Where Temple's bound loses for ¹Σg⁺, ³Σu⁺ and ¹Σu⁺ in F₂¹⁶⁺ at R = 0.15 bohr

Two electrons move in the continuum around fixed nuclei: F(1) and F(2) are a distance R apart, where R = 0.15. In atomic units Ĥ = h₁ + h₂ + 1/r₁₂, with h = −∇²/2 − 9/r_F(1) − 9/r_F(2). Energies omit the nuclear repulsion, 81/0.15 = 540. The point group is D∞h, of whose rotations about the z axis only multiples of 45° are used to sort the states. In each of the sectors ¹Σg⁺ (totally symmetric), ³Σu⁺ (transforming like z) and ¹Σu⁺, the levels are E₀ ≤ E₁ ≤ …, with each multiplet counted once. How is a trial function's residual spread over kinetic energy, and what does weighting it gain?

Bounds are rounded outwards (lower ones and ρ down, upper ones up), and gaps and percentages come from the printed numbers. Gaps, w and w·m are rounded up, and shares of ‖r‖² down.

Certified lower bounds on the levels of h include −105.529 (1σg), −49.115 (1σu), −32.248 (2σg), −20.062 (2σu), −18.455 (3σg) and −10.935 (3σu). Their sums bound the levels of Ĥ, as the repulsion is positive. Bazley's projection, 1/r₁₂ ≥ (Q r₁₂ Q)⁻¹ with Q spanned by the pairs of 41 orbitals, restores part of it:

sector | some low configurations without repulsion | Bazley's E₀ ≥ | Bazley's E₁ ≥
¹Σg⁺ | (1σg)² −211.058, 1σg 2σg −137.777, 1σg 3σg −123.984 | −204.542 | −134.823
³Σu⁺ | 1σg 1σu −154.644, 1σg 2σu −125.591, 1σg 3σu −116.464 | −150.776 | −123.731
¹Σu⁺ | 1σg 1σu −154.644, 1σg 2σu −125.591, 1σg 3σu −116.464 | −149.292 | −123.520

For a normalized ψ of K symmetrized correlated Gaussians, λ = ⟨Ĥ⟩ is an upper bound and r = (Ĥ − λ)ψ is the residual. If λ < ρ ≤ E₁, then (Ĥ − E₀)(Ĥ − ρ) ≥ 0, which gives Temple's E₀ ≥ λ − ‖r‖²/(ρ − λ). Even with half its kinetic energy, h is certified to stay above −157. So with T the electrons' kinetic energy and any s > 0, Ĥ + c ≥ (T + s)/2 for c = 314 + s/2. Dividing the product by Ĥ + c discounts the residual's short wavelengths, and gives the weighted bound E₀ ≥ λ − μ(ρ + c)/(ρ − λ) for a certified μ ≥ 2⟨r|(T + s)⁻¹|r⟩. Both norms are rounded up far enough to cover the rounding of λ.

Both norms come from m(t) = ⟨r|exp(−tT)|r⟩, in which kinetic energies above about 1/t are damped: ‖r‖² = m(0), and μ must be at least 2∫exp(−st)m(t)dt over t > 0. That integrand is convex, so trapezoids overestimate it, and any μ ≥ Σ w·m will do. The weight w is exp(−st) times the lengths of the intervals beside t, with 2/s for the unbounded one. Each sector's first table has m for several bases, and that sum for the largest, all rounded up. Its second compares some smaller bases' gaps with their error, estimated by the height δ of their λ above the best one.

¹Σg⁺ has ρ = −134.83, s = 100 and c = 364:

t | m, K = 8 | m, K = 32 | m, K = 128 | w | w·m
0 | 1880 | 290 | 50.8 | 1.00×10⁻⁸ | 5.08×10⁻⁷
1×10⁻⁸ | not computed | not computed | 9.41 | 5.00×10⁻⁸ | 4.71×10⁻⁷
5×10⁻⁸ | not computed | not computed | 1.36 | 1.90×10⁻⁷ | 2.59×10⁻⁷
2×10⁻⁷ | not computed | not computed | 0.323 | 9.50×10⁻⁷ | 3.07×10⁻⁷
1×10⁻⁶ | not computed | 26.7 | 0.0953 | 4.80×10⁻⁶ | 4.58×10⁻⁷
5×10⁻⁶ | 788 | 9.55 | 0.0284 | 1.90×10⁻⁵ | 5.40×10⁻⁷
2×10⁻⁵ | 322 | 3.51 | 0.0114 | 9.49×10⁻⁵ | 1.09×10⁻⁶
0.0001 | 87.6 | 0.918 | 0.00429 | 0.000476 | 2.05×10⁻⁶
0.0005 | 22.6 | 0.213 | 0.00129 | 0.00181 | 2.34×10⁻⁶
0.002 | 4.74 | 0.0393 | 0.000265 | 0.00778 | 2.07×10⁻⁶
0.01 | 0.362 | 0.00367 | 1.82×10⁻⁵ | 0.0104 | 1.90×10⁻⁷

The sum is at most 1.03×10⁻⁵. With μ = 1.03×10⁻⁵ and λ = −204.0279111 the gap is 1.03×10⁻⁵·229.17/69.1979111 ≤ 0.0000342, against Temple's 50.8/69.1979111 ≤ 0.735. So E₀ ∈ [−204.0279453, −204.0279111].

K | λ | δ | ‖r‖² | μ | Temple gap/δ | weighted gap/δ
2 | −202.271 | 1.76 | 6010 | 3.78 | 51 | 7.3
4 | −203.615 | 0.413 | 3260 | 0.902 | 115 | 7.3
8 | −203.954 | 0.0739 | 1880 | 0.179 | 368 | 8.0
16 | −204.0171 | 0.0108 | 654 | 0.0271 | 875 | 8.3
32 | −204.02717 | 0.000741 | 290 | 0.00211 | 5656 | 9.4

³Σu⁺ has ρ = −123.74, s = 100 and c = 364:

t | m, K = 8 | m, K = 32 | m, K = 128 | w | w·m
0 | 2000 | 455 | 59.8 | 5.00×10⁻⁸ | 2.99×10⁻⁶
5×10⁻⁸ | not computed | not computed | 6.60 | 2.00×10⁻⁷ | 1.32×10⁻⁶
2×10⁻⁷ | not computed | not computed | 1.73 | 9.50×10⁻⁷ | 1.65×10⁻⁶
1×10⁻⁶ | not computed | 127 | 0.370 | 4.80×10⁻⁶ | 1.78×10⁻⁶
5×10⁻⁶ | not computed | 33.4 | 0.105 | 1.90×10⁻⁵ | 2.00×10⁻⁶
2×10⁻⁵ | 675 | 11.5 | 0.0405 | 9.49×10⁻⁵ | 3.85×10⁻⁶
0.0001 | 239 | 3.27 | 0.0134 | 0.000476 | 6.38×10⁻⁶
0.0005 | 62.6 | 0.659 | 0.00367 | 0.00181 | 6.65×10⁻⁶
0.002 | 17.7 | 0.121 | 0.000682 | 0.00778 | 5.31×10⁻⁶
0.01 | 2.10 | 0.0121 | 5.32×10⁻⁵ | 0.0104 | 5.54×10⁻⁷

The sum is at most 3.25×10⁻⁵. With μ = 3.25×10⁻⁵ and λ = −150.700138 the gap is 3.25×10⁻⁵·240.26/26.960138 ≤ 0.000290, against Temple's 59.8/26.960138 ≤ 2.22. So E₀ ∈ [−150.700428, −150.700138].

K | λ | δ | ‖r‖² | μ | Temple gap/δ | weighted gap/δ
2 | −146.648 | 4.05 | 5250 | 6.77 | 57 | 18
4 | −149.362 | 1.34 | 3680 | 2.48 | 107 | 17
8 | −150.442 | 0.258 | 2000 | 0.493 | 290 | 17
16 | −150.669 | 0.0311 | 1110 | 0.0725 | 1325 | 21
32 | −150.6975 | 0.00264 | 455 | 0.00662 | 6393 | 22

¹Σu⁺ has ρ = −123.52, s = 100 and c = 364:

t | m, K = 8 | m, K = 32 | m, K = 128 | w | w·m
0 | 2460 | 344 | 46.8 | 2.00×10⁻⁷ | 9.36×10⁻⁶
2×10⁻⁷ | not computed | not computed | 1.52 | 1.00×10⁻⁶ | 1.52×10⁻⁶
1×10⁻⁶ | not computed | 91.8 | 0.566 | 4.80×10⁻⁶ | 2.72×10⁻⁶
5×10⁻⁶ | not computed | 34.9 | 0.206 | 1.90×10⁻⁵ | 3.92×10⁻⁶
2×10⁻⁵ | 1030 | 12.7 | 0.0849 | 9.49×10⁻⁵ | 8.06×10⁻⁶
0.0001 | 328 | 3.80 | 0.0305 | 0.000476 | 1.46×10⁻⁵
0.0005 | 74.3 | 0.844 | 0.00802 | 0.00181 | 1.46×10⁻⁵
0.002 | 18.6 | 0.174 | 0.00142 | 0.00778 | 1.11×10⁻⁵
0.01 | 1.98 | 0.0188 | 9.30×10⁻⁵ | 0.0104 | 9.68×10⁻⁷

The sum is at most 6.69×10⁻⁵. With μ = 6.69×10⁻⁵ and λ = −148.831775 the gap is 6.69×10⁻⁵·240.48/25.311775 ≤ 0.000636, against Temple's 46.8/25.311775 ≤ 1.85. So E₀ ∈ [−148.832411, −148.831775].

K | λ | δ | ‖r‖² | μ | Temple gap/δ | weighted gap/δ
2 | −144.584 | 4.25 | 5130 | 6.97 | 57 | 19
4 | −147.449 | 1.38 | 3690 | 2.56 | 112 | 19
8 | −148.542 | 0.290 | 2460 | 0.606 | 339 | 20
16 | −148.790 | 0.0418 | 1050 | 0.0973 | 994 | 22
32 | −148.8287 | 0.00308 | 344 | 0.00755 | 4413 | 23

At most 2.72 m(t) of ‖r‖² can lie at kinetic energies T < 1/t, so the rest lies higher. That share is shown for the largest basis, using a lower bound on its ‖r‖². The table also gives the factors by which the error and the two norms fall as K grows, and the enclosure's width relative to the ionization energy (the ion's ground energy, from a separate trial function, less this level's upper bound: −105.527 + 204.027 = 98.500 for ¹Σg⁺, −105.527 + 150.700 = 45.173 for ³Σu⁺, −105.527 + 148.831 = 43.304 for ¹Σu⁺).

sector | share of ‖r‖² | K | δ falls by | μ by | ‖r‖² by | width | seconds for the largest basis
¹Σg⁺ | 1 − 2.72·1.36/50.6 ≥ 92% at T > 20000000 | 8 → 32 | 100 | 85 | 6.5 | 0.000035% | 9.8
³Σu⁺ | 1 − 2.72·1.73/59.6 ≥ 92% at T > 5000000 | 8 → 32 | 98 | 74 | 4.4 | 0.00064% | 9.8
¹Σu⁺ | 1 − 2.72·1.52/46.7 ≥ 91% at T > 5000000 | 8 → 32 | 94 | 80 | 7.2 | 0.0015% | 9.6